Proving Temple's hypothesis for ¹Σ⁺, ³Σ⁺ and ³Π in BH₃⁶⁺ (line with spacings R, 2R/3 and R, R = 1.25 bohr)

Two electrons move in the continuum around fixed nuclei: B, H(1), H(2) and H(3) lie on a line in that order, with spacings R, 2R/3 and R, where R = 1.25. In atomic units Ĥ = h₁ + h₂ + 1/r₁₂, with h = −∇²/2 − 5/r_B − 1/r_H(1) − 1/r_H(2) − 1/r_H(3). Energies omit the nuclear repulsion, 1/0.8333 + 1/1.25 + 5/1.25 + 1/2.0833 + 5/2.0833 + 5/3.3333 ≈ 10.380. The point group is C∞v, of whose rotations about the z axis only multiples of 45° are used to sort the states. In each of the sectors ¹Σ⁺ (totally symmetric), ³Σ⁺ and ³Π (transforming like x), the levels are E₀ ≤ E₁ ≤ …, with each multiplet counted once. How much repulsion must a bound on E₁ keep for Temple's inequality to bound E₀?

Bounds are rounded outwards (lower ones and ρ down, upper ones up). Gaps and widths come from the printed numbers, and the gaps are rounded up.

For a normalized ψ of K symmetrized correlated Gaussians, λ = ⟨Ĥ⟩ is an upper bound and r = (Ĥ − λ)ψ is the residual. If λ < ρ ≤ E₁, then (Ĥ − E₀)(Ĥ − ρ) ≥ 0, which gives Temple's E₀ ≥ λ − ‖r‖²/(ρ − λ). Even with half its kinetic energy, h is certified to stay above −30. So with T the electrons' kinetic energy and any s > 0, Ĥ + c ≥ (T + s)/2 for c = 60 + s/2. Dividing the product by Ĥ + c discounts the residual's short wavelengths, and gives the weighted bound E₀ ≥ λ − μ(ρ + c)/(ρ − λ) for a certified μ ≥ 2⟨r|(T + s)⁻¹|r⟩. Both norms are rounded up far enough to cover the rounding of λ.

The states of h below −2 are counted by the eigenvalues above 1 of its Birman–Schwinger kernel. Expanding that in 1540 Sturmians, with a bound on the rest, shows that eigenvalue number 19 is at most 0.956, so there are only 18: 8×σ + 4×π + δ. Gaussian orbitals |i⟩ approximate those, and 7×σ + 3×π + δ more, marked °, allow for correlation. Bounds on their residuals prove h ≥ Σ eᵢ|i⟩⟨i| − 2(1 − P), where P projects on all 33. These are the main ones used below, with their radius about the centre of charge, their mean inverse distance from each kind of centre (which shows where they sit) and their e:

orbital | √⟨r²⟩ | ⟨1/r_B⟩ | ⟨1/r_H(1)⟩ | ⟨1/r_H(2)⟩ | ⟨1/r_H(3)⟩ | e
1σ | 0.896 | 5.00 | 0.81 | 0.48 | 0.30 | −14.087
2σ | 0.893 | 1.08 | 1.62 | 0.93 | 0.43 | −5.623
1π | 1.26 | 1.27 | 0.75 | 0.49 | 0.31 | −4.614
3σ | 1.69 | 1.30 | 0.55 | 0.39 | 0.26 | −4.290
4σ | 1.5 | 0.78 | 0.97 | 1.35 | 0.71 | −4.020
2π | 1.7 | 0.65 | 0.76 | 0.69 | 0.44 | −3.026
5σ | 2.1 | 0.57 | 0.86 | 0.71 | 0.79 | −2.948
6σ | 2.3 | 0.59 | 0.60 | 0.58 | 0.72 | −2.607
3π | 2.5 | 0.61 | 0.47 | 0.36 | 0.26 | −2.382
4π | 2.5 | 0.48 | 0.50 | 0.55 | 0.52 | −2.092
5π° | 2.1 | 0.98 | 0.56 | 0.40 | 0.28 | −1.164
10σ° | 1.7 | 0.88 | 1.44 | 0.76 | 0.40 | −1.114
6π° | 1.5 | 1.38 | 0.86 | 0.51 | 0.32 | −0.644
7π° | 1.1 | 3.16 | 0.81 | 0.49 | 0.30 | 4.004
14σ° | 1.0 | 3.59 | 0.98 | 0.56 | 0.33 | 5.060

Without repulsion a configuration has its bare energy, the sum of its e. A state with an electron outside P is only known to lie above −14.087 − 2 = −16.087, a ceiling on every bound from these orbitals. Bazley's projection restores part of the repulsion: by Cauchy–Schwarz, 1/r₁₂ is at least the operator that is (Q r₁₂ Q)⁻¹ on a set Q of configurations and 0 elsewhere, so that replacement lowers every level. A bound is set either by an eigenvalue of the matrix inside Q or by something left outside. Q starts from the lowest two configurations. Each later step adds the lowest one outside if that holds the bound down, and otherwise the one that gains most at that step. The first few give a certificate: with their bare energies D on a diagonal and a rounded matrix M ≥ Q r₁₂ Q, completing squares in D + M⁻¹ − x leaves as many negative ones as there are eigenvalues below x. That is done with the exact M⁻¹ and shown rounded, without terms under 0.0005, and rounding M and x can leave it a little below the table's row for the same configurations. The conclusions use each table's last row, and not these short certificates. Each table also shows how far below λ the two bounds on E₀ fall with that ρ, rounded up.

¹Σ⁺ has 15·16/2 (σ⊗σ) + 7·8/2 (π⊗π) + 2·3/2 (δ⊗δ) = 151 configurations. With K = 128 (19 s), λ = −25.2013137, ‖r‖² = 2.90, s = 20, c = 70 and μ = 1.73×10⁻⁶.

added to Q | its bare energy | ρ set by | ρ | ρ − λ | Temple gap | weighted gap
nothing |  | 1σ 2σ | −19.710 | 5.4913137 | 0.529 | 0.0000159
(1σ)² | −14.087 − 14.087 = −28.174 | 1σ 2σ | −19.710 | 5.4913137 | 0.529 | 0.0000159
1σ 2σ | −14.087 − 5.623 = −19.710 | Q's matrix | −18.892 | 6.3093137 | 0.460 | 0.0000141
1σ 4σ | −14.087 − 4.020 = −18.107 | Q's matrix | −18.854 | 6.3473137 | 0.457 | 0.0000140
1σ 6σ | −14.087 − 2.607 = −16.694 | Q's matrix | −18.839 | 6.3623137 | 0.456 | 0.0000140
1σ 10σ° | −14.087 − 1.114 = −15.201 | Q's matrix | −18.825 | 6.3763137 | 0.455 | 0.0000139
1σ 14σ° | −14.087 + 5.060 = −9.027 | Q's matrix | −18.814 | 6.3873137 | 0.455 | 0.0000139
all 151 |  | Q's matrix | −18.768 | 6.4333137 | 0.451 | 0.0000138

Dropping the repulsion already gives ρ > λ. For the first three, with x = −18.855:

rows of M | rows of M⁻¹, to four decimals | diagonal of D + M⁻¹ − x
0.438  −0.074  −0.052 | 2.3238  0.1713  0.0986 | −6.9952
−0.074  1.238  −0.407 | 0.1713  0.8805  0.1900 | 0.0255
−0.052  −0.407  1.933 | 0.0986  0.1900  0.5600 | 1.3080

The quadratic form is about −6.995(v₁ − 0.024v₂ − 0.014v₃)² + 1.309(v₃ + 0.147v₂)² + 0.0014v₂². Outside Q nothing is below 1σ 3σ at −18.377, so E₁ ≥ −18.855, against the table's −18.854.

³Σ⁺ has 15·14/2 (σ⊗σ) + 7·6/2 (π⊗π) + 2·1/2 (δ⊗δ) = 127 configurations. With K = 256 (61 s), λ = −18.827066, ‖r‖² = 2.46, s = 20, c = 70 and μ = 7.69×10⁻⁶.

added to Q | its bare energy | ρ set by | ρ | ρ − λ | Temple gap | weighted gap
nothing |  | 1σ 3σ | −18.377 | 0.450066 | 5.47 | 0.000883
1σ 2σ | −14.087 − 5.623 = −19.710 | 1σ 3σ | −18.377 | 0.450066 | 5.47 | 0.000883
1σ 3σ | −14.087 − 4.290 = −18.377 | 1σ 4σ | −18.107 | 0.720066 | 3.42 | 0.000555
1σ 4σ | −14.087 − 4.020 = −18.107 | Q's matrix | −17.544 | 1.283066 | 1.92 | 0.000315
1σ 6σ | −14.087 − 2.607 = −16.694 | Q's matrix | −17.527 | 1.300066 | 1.90 | 0.000311
1σ 10σ° | −14.087 − 1.114 = −15.201 | Q's matrix | −17.518 | 1.309066 | 1.88 | 0.000309
1σ 5σ | −14.087 − 2.948 = −17.035 | Q's matrix | −17.509 | 1.318066 | 1.87 | 0.000307
all 127 |  | Q's matrix | −17.466 | 1.361066 | 1.81 | 0.000297

Dropping the repulsion already gives ρ > λ. For the first three, with x = −17.545:

rows of M | rows of M⁻¹, to four decimals | diagonal of D + M⁻¹ − x
1.269  −0.089  −0.385 | 0.8427  0.0630  0.1658 | −1.3223
−0.089  1.144  0.018 | 0.0630  0.8790  0.0043 | 0.0470
−0.385  0.018  1.950 | 0.1658  0.0043  0.5455 | −0.0165

The quadratic form is about −1.322(v₁ − 0.048v₂ − 0.125v₃)² + 0.0500(v₂ + 0.244v₃)² + 0.0013v₃². Outside Q nothing is below 1σ 5σ at −17.035, so E₁ ≥ −17.545, against the table's −17.544.

³Π has 15·7 (σ⊗π) + 7·2 (π⊗δ) = 119 configurations. With K = 256 (110 s), λ = −17.623549, ‖r‖² = 3.25, s = 20, c = 70 and μ = 1.59×10⁻⁵. This ψ also reaches ³Φ, which Bazley's bound puts above −16.087.

added to Q | its bare energy | ρ set by | ρ | ρ − λ | Temple gap | weighted gap
nothing |  | 1σ 2π | −17.113 | 0.510549 | 6.37 | 0.001648
1σ 1π | −14.087 − 4.614 = −18.701 | 1σ 2π | −17.113 | 0.510549 | 6.37 | 0.001648
1σ 2π | −14.087 − 3.026 = −17.113 | Q's matrix | −16.574 | 1.049549 | 3.10 | 0.000810
1σ 4π | −14.087 − 2.092 = −16.179 | Q's matrix | −16.559 | 1.064549 | 3.06 | 0.000799
1σ 6π° | −14.087 − 0.644 = −14.731 | Q's matrix | −16.548 | 1.075549 | 3.03 | 0.000791
1σ 5π° | −14.087 − 1.164 = −15.251 | Q's matrix | −16.535 | 1.088549 | 2.99 | 0.000781
1σ 7π° | −14.087 + 4.004 = −10.083 | Q's matrix | −16.532 | 1.091549 | 2.98 | 0.000779
all 119 |  | Q's matrix | −16.522 | 1.101549 | 2.96 | 0.000772

Dropping the repulsion already gives ρ > λ. For the first three, with x = −16.56:

rows of M | rows of M⁻¹, to four decimals | diagonal of D + M⁻¹ − x
1.056  −0.216  −0.084 | 0.9759  0.1217  0.0513 | −1.1651
−0.216  1.934  −0.479 | 0.1217  0.5557  0.1011 | 0.0027
−0.084  −0.479  2.733 | 0.0513  0.1011  0.3852 | 0.7662

The quadratic form is about −1.165(v₁ − 0.104v₂ − 0.044v₃)² + 0.768(v₃ + 0.139v₂)² + 0.0007v₂². Outside Q nothing is below 1σ 3π at −16.469, so E₁ ≥ −16.56, against the table's −16.559.

Below, E₀ is enclosed by λ and the smallest gap. Separate Ritz calculations bound E₁ from above. The width of E₀'s enclosure is given relative to the ionization energy (the ion's ground energy, from a separate trial function, less this level's upper bound: −14.084 + 25.201 = 11.117 for ¹Σ⁺, −14.084 + 18.827 = 4.743 for ³Σ⁺, −14.084 + 17.623 = 3.539 for ³Π).

sector | leading configurations of E₀ → E₁ (uncertified) | E₀ | width | E₁ | E₁ − E₀
¹Σ⁺ | (1σ)² (98%) → 1σ 2σ (93%) | [−25.2013275, −25.2013137] | 0.00012% | [−18.768, −18.744] | [6.433, 6.458]
³Σ⁺ | 1σ 2σ (96%) → 1σ 4σ (85%) | [−18.827363, −18.827066] | 0.0063% | [−17.466, −17.455] | [1.361, 1.373]
³Π | 1σ 1π (96%) → 1σ 2π (94%) | [−17.624321, −17.623549] | 0.022% | [−16.522, −16.497] | [1.101, 1.128]

The second Ritz value of ψ's Gaussians, −18.626 in ¹Σ⁺ and −17.451 in ³Σ⁺, is above E₁ and would be a false ρ. The lowest triplet is ³Σ⁺, as the same methods give ³Π ≥ −17.624321, ³Δ ≥ −16.104 and at least −16.087 in every other sector.